Raising a 2-RDM bound without knowing the answer: 6 electrons in 6 orbitals of the anion BC#[C-] with its C2–C3 bond stretched to 2.35 Å

The anion C₂H₂B⁻ (SMILES BC#[C-], with its heavy atoms numbered from the left), with its C2–C3 bond stretched from 1.26 to 2.35 Å. It lies in the yz plane. We keep 6 electrons in 6 localized RHF/6-31G* orbitals, and freeze the other 14. Filled in the mean field: 1 = s(C3), 2 = σ(C2–C3), 3 = py(C3). Empty: 4 = px(C3), 5 = py(C2), 6 = σ*(C2–C3).

H = Σ h_pq E_pq + ½ Σ (pq|rs)(E_pq E_rs − δ_qr E_ps), where E_pq = a_p†a_q + b_p†b_q, and a and b annihilate up and down electrons. Our bounds are for this finite model, defined by these rounded integrals, with h_pq = h_qp, (pq|rs) = (qp|rs) = (rs|pq) and all others zero. All energies are in millihartree.
h11 = −2555, h22 = −1990, h33 = −2168, h44 = −2248, h55 = −1405, h66 = −2191, h12 = −100, h16 = 97, h26 = 200, h35 = 84
(11|11) = 579, (11|22) = 285, (11|33) = 534, (11|44) = 566, (11|55) = 214, (11|66) = 531, (22|22) = 582, (22|33) = 288, (22|44) = 291, (22|55) = 513, (22|66) = 378, (33|33) = 539, (33|44) = 511, (33|55) = 224, (33|66) = 489, (44|44) = 604, (44|55) = 221, (44|66) = 517, (55|55) = 611, (55|66) = 296, (66|66) = 564
(12|12) = 12, (13|13) = 110, (14|14) = 117, (15|15) = 3, (16|16) = 98, (23|23) = 7, (24|24) = 4, (25|25) = 72, (26|26) = 80, (34|34) = 29, (35|35) = 12, (36|36) = 27, (45|45) = 1, (46|46) = 30, (56|56) = 11
(11|12) = −3, (11|16) = 18, (11|26) = −93, (11|35) = −47, (22|12) = 14, (22|16) = −56, (22|26) = 100, (22|35) = 26, (33|12) = 5, (33|16) = −10, (33|26) = −78, (33|35) = −46, (44|12) = 5, (44|16) = −10, (44|26) = −87, (44|35) = −43, (55|12) = 3, (55|16) = −38, (55|26) = 114, (55|35) = 40, (66|12) = 12, (66|16) = −28, (66|26) = −65, (66|35) = −30
(12|16) = −33, (12|26) = −5, (12|35) = 1, (13|15) = −16, (13|23) = 5, (13|25) = 8, (13|36) = −11, (13|56) = 2, (14|24) = 3, (14|46) = −12, (15|23) = −1, (15|25) = −4, (15|36) = 1, (15|56) = −1, (16|26) = −4, (16|35) = −6, (23|25) = 12, (23|36) = −10, (23|56) = 5, (24|46) = −10, (25|56) = 26, (26|35) = 24, (34|45) = −4, (36|56) = −3

We want a good lower bound on the energy E of the lowest singlet, and will compare with a trial state only at the end. The variational 2-RDM (two-electron reduced density matrix) lower bound, or bootstrap, is a semidefinite program. Its unknowns are the one- and two-body moments (expectation values), and it minimizes ⟨H⟩ under conditions that the true state meets. The moments that it finds, the minimizer, need not be those of any state. They can be taken real, and averaged over spin rotations and the changes of orbitals' signs that leave H unchanged. We start with the sum rules ⟨N⟩ = 6, ⟨E_pq N⟩ = 6⟨E_pq⟩ and ⟨S²⟩ = 0, and with ⟨O†O⟩ ≥ 0 for every O that removes two electrons (the P condition), adds two (Q) or moves one (G). At each step we try further conditions, going on to larger ones, up to a limit, if none gains much. We shortlist them by their results, and from that list keep the cheapest that gains at least two thirds as much as the best.

For orbital 1, say, α1 = a1†a1, β1 = b1†b1, α1′ = 1 − α1, n1 = E11, m1 = 2 − n1, S1 is its spin, and z1, s1 and d1 project on zero, single and double occupation. Numbers are computed in floating point unless they are called proved. Proved bounds are rounded outwards. Unproved energies and gains can be off by 1 in their last digit, as we round them so that they add up. Working uses the printed numbers, an expectation value given without working uses the unrounded moments, and a 0 may be a small number rounded.

Step 1. P, Q and G give −7627.851. We show a few of the moments, rounded, in units of 10⁻⁴.
moment | meaning | minimizer
m3 | holes in py(C3) | 2849
n5 | electrons in py(C2) | 1905
n4 | electrons in px(C3) | 1503
m3n4 | holes in py(C3) times electrons in px(C3) | 2744
m3n5 | holes in py(C3) times electrons in py(C2) | 2394
m2n6 | holes in σ(C2–C3) times electrons in σ*(C2–C3) | 2059
S3·S5 | spin correlation of py(C3) and py(C2) | −911
S2·S6 | spin correlation of σ(C2–C3) and σ*(C2–C3) | −554
S2·S5 | spin correlation of σ(C2–C3) and py(C2) | 250
E62E53 | electrons from σ(C2–C3) to σ*(C2–C3) and from py(C3) to py(C2) | −4993
E43² | a pair from py(C3) to px(C3) | −3910
E53 | an electron from py(C3) to py(C2) | 3125

Erdahl's T1 condition is ⟨O†O + OO†⟩ ≥ 0 for any sum O of products of three annihilators. The three-body terms cancel. T2 is like T1, but for products of a creator followed by two annihilators. The negative eigenvalues of the whole T1 matrix, over spin orbitals, add up to −5783 in those units, with most weight on products of the orbitals 134 (12%), 146 (10%), 256 (9%) and 235 (9%). Those of T2 add up to −26682, led by 6†35 (4%), 3†26 (3%), 6†25 (3%) and 5†26 (3%).

To find the numbered tests, we scan thousands of simple inequalities at the minimizer, and pick a few that it breaks, favouring short ones with a large estimated gain.

(1) An orbital that is empty or doubly occupied acts as a spin ½ (Anderson's pseudospin), which adding a pair flips. W = ¼[(n5 − 1)(n6 − 1) + (E56² + E65²)] is a product of the pseudospins of py(C2) and σ*(C2–C3). It is ¼ or −¾ if neither is singly occupied, and otherwise 0. So W ≤ ¼(1 − s5).
⟨¼(1 − s5) − W⟩ = ⟨¼ n6 + ½ d5 − ¼ n5n6 − ½ E65²⟩ = ¼(1492) + ½(124) − ¼(1627) − ½(307) ≈ −125, which is impossible.

(2) The spin of py(C2) can couple to σ(C2–C3) only while that holds one electron, and S2·S5 is −¾ in a singlet and ¼ in a triplet. So S2·S5 ≤ ¼ s2.
⟨¼ s2 − S2·S5⟩ = ¼(773) − 250 ≈ −57, which is impossible.

Braces limit O to some orbitals. Three sets in braces give the orbitals for each of O's three factors. Doublet or quartet limits O to that spin. We can ask that a few orbitals have a positive reduced density matrix, with only the electron numbers and spins that the other orbitals can complete. Its higher moments are new unknowns, shared with any other condition on those orbitals.
A condition's cost is its number of Lagrange multipliers: one for an equation or inequality, and r(r + 1)/2 for each spin block with r rows, which makes 2034 for P, Q and G. Its least eigenvalue is that of its matrix at the current minimizer, in the moments' units, with a row for each distinct product of operators. Its gain is the rise in the bound when we add it and solve again. A density matrix has a row for each allowed state. Higher moments are chosen to make the least eigenvalue as large as possible, even where kept conditions share them.
To search for good orbitals for a type of condition, we estimate the gains of many choices, solve with up to three of the most promising, and list the best. Other candidates may just take the orbitals of a numbered test. In all we solve with 13 conditions, and list 7.
condition | cost | least eigenvalue | gain
(1) alone | 1 | – | 0.591
(2) alone | 1 | – | 0.379
density matrix of {5,6} | 15 | −62 | 0.591
T1 on {2,5,6} | 37 | −187 | 2.348
T2 on {2,6}†{5}{2,6} | 46 | −134 | 1.244
quartet T1 on {1,2,3,5,6} | 55 | −68 | 0.933
density matrix of {2,5,6} | 105 | −20 | 5.949
We keep the density matrix of {2,5,6}, and the bound rises to −7621.902.

Step 2. The unit is now 10⁻³. From here on we mostly pick moments that have changed a lot, or that a test below depends on.
moment | meaning | last minimizer | minimizer
z1 | s(C3) empty | 27 | 28
S1·S2 | spin correlation of s(C3) and σ(C2–C3) | −4 | −6
S1·S3 | spin correlation of s(C3) and py(C3) | 6 | 7
S4·S5 | spin correlation of px(C3) and py(C2) | −23 | −1
E53 | an electron from py(C3) to py(C2) | 312 | 327

The negative eigenvalues of T1 add up to −416, led by 134 (8%), 126 (8%), 235 (7%) and 345 (5%). Those of T2 add up to −1961, led by 3†16 (4%), 6†35 (3%), 3†35 (3%) and 6†34 (3%).

(3) The spin of s(C3) can't pair fully with σ(C2–C3) and py(C2) at once. They have spin j ≤ 1, and its product with a spin ½ is at least −(j + 1)/2. So S1·(S2 + S5) ≥ −s1.
⟨s1 + S1·S2 + S1·S5⟩ = 6 + (−6) + (−8) = −8, which is impossible.

(4) An odd number of electrons in py(C2) leaves a net spin. With Y = n5 − 1 and T = 2 S1 + S5, Y + 2Tz is odd, so its square is at least 1, and averaging over rotations gives 3Y² + 4T² ≥ 3.
⟨Y²⟩ = ⟨1 − n5 + 2 d5⟩ = 1000 − 185 + 2(13) = 841
⟨T²⟩ = ⟨3 s1 + ¾ s5 + 4 S1·S5⟩ = 3(6) + ¾(160) + 4(−8) = 106
⟨3Y² + 4T² − 3⟩ = 3(841) + 4(106) − 3000 = −53, which is impossible.

(5) W = S1·S5 − S1·S3 vanishes unless s(C3) has an unpaired electron. If only orbital 5 has one too, W ≥ −¾, and if only 3 has, W ≥ −¼. If both have, W is 0 in the quartet and ±½√3 in the doublets. So, rounding down, W ≥ −⅞ s1.
⟨⅞ s1 + S1·S5 − S1·S3⟩ = ⅞(6) + (−8) − 7 = −9.75, which is impossible.

T2′ extends T2 by letting each of its two squares add its own single annihilators, on any of the same orbitals, to O.
We solve with 22 conditions, and list 12.
condition | cost | least eigenvalue | gain
(3) alone | 1 | – | 0.294
(4) alone | 1 | – | 0.093
T2 on {1}†{1,6}{2,3,5} | 99 | −10 | 0.602
density matrix of {1,2,5} | 105 | −0.65 | 0.755
(5) for every choice of orbitals | 120 | – | 0.326
quartet T1 | 210 | −5.2 | 0.342
T1 on {2,3,5,6} | 220 | −9.0 | 0.962
T2′ on {1,2}†{2,6}{1,2,6} | 274 | −9.3 | 1.089
density matrices of {1,2,6}, {1,3,6} and {3,5,6} | 315 | −1.0 | 2.826
T2 on {1,3,6}†{1,2}{1,2,5,6} | 786 | −7.2 | 1.589
density matrix of {1,2,5,6} | 860 | −0.39 | 3.725
T1 on {1,2,3,5,6} | 875 | −16 | 3.281
We keep the density matrices of {1,2,6}, {1,3,6} and {3,5,6}, and the bound rises to −7619.076.

Step 3. The unit is now 10⁻⁴.
moment | meaning | last minimizer | minimizer
m1m3 | holes in s(C3) times holes in py(C3) | 492 | 257
S1·S4 | spin correlation of s(C3) and px(C3) | −3 | 30
S3·S4 | spin correlation of py(C3) and px(C3) | 3 | −173
S3·S5 | spin correlation of py(C3) and py(C2) | −1023 | −849
E52² | a pair from σ(C2–C3) to py(C2) | −1746 | −1904

The negative eigenvalues of T1 add up to −2100, led by 335 (9%), 134 (8%), 235 (7%) and 144 (7%).

(6) The spin of px(C3) can couple to s(C3) only while that holds one electron. So S1·S4 ≤ ¼ s1.
⟨¼ s1 − S1·S4⟩ = ¼(56) − 30 = −16, which is impossible.

(7) An odd number of electrons in s(C3), py(C3) and px(C3) leaves a net spin. With Y = m1 + m3 − n4 − 1 and T = S1 − S3 − S4, Y + 2Tz is odd, so 3Y² + 4T² ≥ 3.
⟨Y²⟩ = ⟨1 − m1 − m3 + 3 n4 + 2 z1 + 2 z3 + 2 d4 + 2 m1m3 − 2 m1n4 − 2 m3n4⟩ = 10000 − 526 − 2579 + 3(1566) + 2(235) + 2(596) + 2(648) + 2(257) − 2(806) − 2(2394) = 8665
⟨T²⟩ = ⟨¾ s1 + ¾ s3 + ¾ s4 − 2 S1·S3 − 2 S1·S4 + 2 S3·S4⟩ = ¾(56) + ¾(1387) + ¾(271) − 2(9) − 2(30) + 2(−173) = 861.5
⟨3Y² + 4T² − 3⟩ = 3(8665) + 4(861.5) − 30000 = −559, which is impossible.

We solve with 15 conditions, and list 10.
condition | cost | least eigenvalue | gain
density matrix of {1,4} | 15 | −7.9 | 0.054
(6) for every choice of orbitals | 30 | – | 0.054
(7) for every choice of orbitals | 60 | – | 0.145
density matrix of {1,3,4} | 105 | −2.4 | 0.230
quartet T1 | 210 | −33 | 0.262
density matrices of all pairs | 225 | −7.9 | 0.054
density matrices of {1,2,4}, {1,3,5} and {3,4,5} | 315 | −5.7 | 0.234
density matrix of {2,3,5,6} | 860 | −3.9 | 2.596
T1 on {1,2,3,5,6} | 875 | −67 | 1.695
T1 on {2,3}{3,4,5,6}{1,2,3,4,5} | 1171 | −89 | 1.182
We keep the density matrix of {2,3,5,6}, and the bound rises to −7616.480.

Step 4.
moment | meaning | last minimizer | minimizer
n4 | electrons in px(C3) | 1566 | 1286
m1n4 | holes in s(C3) times electrons in px(C3) | 806 | 877
n4n5 | electrons in px(C3) times electrons in py(C2) | 639 | 243
E41² | a pair from s(C3) to px(C3) | −2335 | −2478
E62E35 | electrons from σ(C2–C3) to σ*(C2–C3) and from py(C2) to py(C3) | 437 | 178

The negative eigenvalues of T1 add up to −1339, led by 134 (13%), 144 (11%), 256 (10%) and 126 (9%). Those of T2 add up to −4774, led by 1†13 (5%), 1†23 (4%), 3†14 (4%) and 3†16 (4%).

(8) This tests the amplitude for moving an electron from py(C3) to py(C2) with the T1 operators u = b1a3a4, v = b1a4a5 and w = b2a3a4, writing (u,v) for ⟨u†v + vu†⟩.
(u,u) = ⟨β1α3α4 + β1′α3′α4′⟩ = ⟨½ n4 + ¼ m1m3 − ¼ m1n4 − ¼ m3n4 − ⅓ S1·S3 − ⅓ S1·S4 + ⅓ S3·S4⟩ = ½(1286) + ¼(310) − ¼(877) − ¼(1803) − ⅓(13) − ⅓(19) + ⅓(−154) = −11.5, which is already impossible
(v,v) = ⟨β1α4α5 + β1′α4′α5′⟩ = ⟨½ m1 − ¼ m1n4 − ¼ m1n5 + ¼ n4n5 − ⅓ S1·S4 − ⅓ S1·S5 + ⅓ S4·S5⟩ = ½(549) − ¼(877) − ¼(150) + ¼(243) − ⅓(19) − ⅓(−35) + ⅓(−33) ≈ 73
(w,w) = ⟨β2α3α4 + β2′α3′α4′⟩ = ⟨½ n4 + ¼ m2m3 − ¼ m2n4 − ¼ m3n4 − ⅓ S2·S3 − ⅓ S2·S4 + ⅓ S3·S4⟩ = ½(1286) + ¼(905) − ¼(307) − ¼(1803) − ⅓(−231) − ⅓(−21) + ⅓(−154) ≈ 374
(u,v) = ⟨a5†a3β1′ − a5†a3α4⟩ = ⟨⅓ E53m1 − ⅙ E53n4 − ⅙ E51E13 + ⅙ E43E54⟩ = ⅓(42) − ⅙(130) − ⅙(84) + ⅙(7) = −20.5
(u,w) = ⟨−b2†b1α3′ + b2†b1α4⟩ = ⟨−⅓ E21m3 + ⅓ E21n4 + ⅙ E23E31 + ⅙ E41E24⟩ = −⅓(54) + ⅓(−40) + ⅙(−59) + ⅙(82) = −27.5
(v,w) = ⟨−a5†b1†b2a3⟩ = ⟨−⅓ E12E53 − ⅙ E52E13⟩ = −⅓(105) − ⅙(−43) ≈ −27.8
For O = 9u + 2v + w, (O,O) = 81(−11.5) + 4(73) + 374 + 36(−20.5) + 18(−27.5) + 4(−27.8) ≈ −1610, which is impossible.

We solve with 21 conditions, and list 11.
condition | cost | least eigenvalue | gain
T1 on {4}{1,2}{3,5} | 46 | −43 | 0.134
density matrix of {1,2,5} | 105 | −0.90 | 0.138
T1 on {1,2,5,6} | 220 | −17 | 0.258
density matrices of all pairs | 225 | −2.4 | 0.003
T2 on {1,6}†{3,5}{1,2,6} | 378 | −53 | 0.412
density matrix of {1,2,5,6} | 860 | −1.4 | 1.823
T1 on {1,2,3,5,6} | 875 | −45 | 0.595
T2′ on {1,2,6}†{3,5}{1,2,6} | 1252 | −84 | 0.560
T1 on {3,5,6}{1,3,4,6}{2,3,4,6} | 1516 | −63 | 0.496
T2′ on {1,2,3,5}†{1,2,3}{1,3,5} | 2380 | −91 | 0.211
all of T1 | 2695 | −120 | 1.128
We keep the density matrix of {1,2,5,6}, and the bound rises to −7614.657.

Step 5.
moment | meaning | last minimizer | minimizer
n4 | electrons in px(C3) | 1286 | 1164
m1m3 | holes in s(C3) times holes in py(C3) | 310 | 170
n4n6 | electrons in px(C3) times electrons in σ*(C2–C3) | 429 | 145
S3·S4 | spin correlation of py(C3) and px(C3) | −154 | −8
E43² | a pair from py(C3) to px(C3) | −3314 | −3689

The negative eigenvalues of T1 add up to −586, led by 134 (12%), 126 (11%), 256 (11%) and 146 (10%). Those of T2 add up to −1917, led by 1†13 (7%), 3†16 (5%), 1†15 (4%) and 1†16 (4%).

(9) This tests the amplitude for moving two electrons from s(C3) and py(C3) to py(C2) and σ*(C2–C3) with the T1 operators u = b1a3a4, v = b2a3a4, w = a1a3b4 and x = a4a5b6.
(u,u) = ⟨β1α3α4 + β1′α3′α4′⟩ = ⟨½ n4 + ¼ m1m3 − ¼ m1n4 − ¼ m3n4 − ⅓ S1·S3 − ⅓ S1·S4 + ⅓ S3·S4⟩ = 6
(v,v) = ⟨β2α3α4 + β2′α3′α4′⟩ = ⟨½ n4 + ¼ m2m3 − ¼ m2n4 − ¼ m3n4 − ⅓ S2·S3 − ⅓ S2·S4 + ⅓ S3·S4⟩ = 366
(w,w) = ⟨α1α3β4 + α1′α3′β4′⟩ = ⟨½ n4 + ¼ m1m3 − ¼ m1n4 − ¼ m3n4 + ⅓ S1·S3 − ⅓ S1·S4 − ⅓ S3·S4⟩ = 13
(x,x) = ⟨α4α5β6 + α4′α5′β6′⟩ = ⟨1 − ½ n4 − ½ n5 − ½ n6 + ¼ n4n5 + ¼ n4n6 + ¼ n5n6 + ⅓ S4·S5 − ⅓ S4·S6 − ⅓ S5·S6⟩ = 8534
(u,v) = ⟨−b2†b1α3′ + b2†b1α4⟩ = ⟨−⅓ E21m3 + ⅓ E21n4 + ⅙ E23E31 + ⅙ E41E24⟩ = −17
(u,w) = ⟨−a1†b4†b1a4⟩ = ⟨⅔ S1·S4⟩ = −1
(u,x) = ⟨−a5†b6†b1a3⟩ = ⟨−⅙ E51E63 − ⅓ E61E53⟩ = −285
(v,w) = ⟨−a4†b2†b4a1⟩ = ⟨−⅙ E21n4 − ⅓ E41E24⟩ = −4
(v,x) = ⟨−a5†b6†b2a3⟩ = ⟨−⅙ E52E63 − ⅓ E62E53⟩ = 1322
(w,x) = 0
For O = 20u − 3v + 2w + x, (O,O) = 400(6) + 9(366) + 4(13) + 8534 − 120(−17) + 80(−1) + 40(−285) − 12(−4) − 6(1322) + 4(0) = −3044, which is impossible.

We solve with 11 conditions, and list 9.
condition | cost | least eigenvalue | gain
(9) alone | 1 | – | 0.075
(9) with any coefficients | 10 | −7.7 | 0.082
density matrices of all pairs | 225 | 0.65 | 0.000
density matrices of {1,2,3}, {1,2,4}, {1,3,5} and {1,4,6} | 420 | −1.1 | 0.067
density matrix of {1,3,5,6} | 860 | −1.1 | 0.450
T2 on {1,2,3,5,6}†{1,5}{1,2,3} | 1865 | −34 | 0.220
all of T1 | 2695 | −45 | 0.467
T2 on {1,2,3,5,6}†{1,2}{1,3,5,6} | 3480 | −41 | 0.295
T2′ on {2,3,4,5,6}†{1,2,3,4,5,6}{1,2,3,4,5,6} | 21378 | −67 | 0.944
We keep T2′ on {2,3,4,5,6}†{1,2,3,4,5,6}{1,2,3,4,5,6}, and the bound rises to −7613.713.

We stop here, as the conditions' gains have become small next to their total so far.

How much is still missing? The bound has risen by 14.138, while the sum of T2's negative eigenvalues, in units of 10⁻⁴, has gone from −26682 to −132. But that sum can't see what T2 itself misses, so a small one doesn't mean a small gap. To know, we need an upper bound.
A configuration lists the number of electrons in each orbital. The upper bound comes from a trial state, here the lowest singlet eigenvector, at −7613.007. Its main configurations, with their weights rounded down, are 222000 81.8%, 211011 5.9%, 220200 3.8%, 221010 3.7%, 022200 1.1%, 202020 0.81%. So the gap was 14.844 and is now 0.706, with 95% of it closed.

These five additions cost 23518. Leaving out each addition in turn would lose 0.000, 0.000, 0.348, 0.271 and 0.944. So the density matrices of {1,2,6}, {1,3,6} and {3,5,6}, for one, could now be dropped. For comparison, P, Q and G would leave 5.039 with all of T1 at a cost of 2695, or 0.872 with all of T2′ at a cost of 30201.

For the conditions that we kept, the Lagrange multipliers write H as a constant plus terms with nonnegative expectation values (a sum-of-squares certificate, too long to print). Rounding them and the trial state, checking in exact arithmetic and rounding the result outwards proves −7613.714 ≤ E ≤ −7613.006.
Evaluating the certificate in the trial state shows where the remaining gap is, rounded so as to add up: 0.025 in P, 0.260 in Q, 0.012 in G, 0.002 in the density matrices of {1,2,6}, {1,3,6} and {3,5,6}, 0.076 in the density matrix of {2,3,5,6}, 0.030 in the density matrix of {1,2,5,6} and 0.301 in T2′ on {2,3,4,5,6}†{1,2,3,4,5,6}{1,2,3,4,5,6}. The other condition has under 0.001.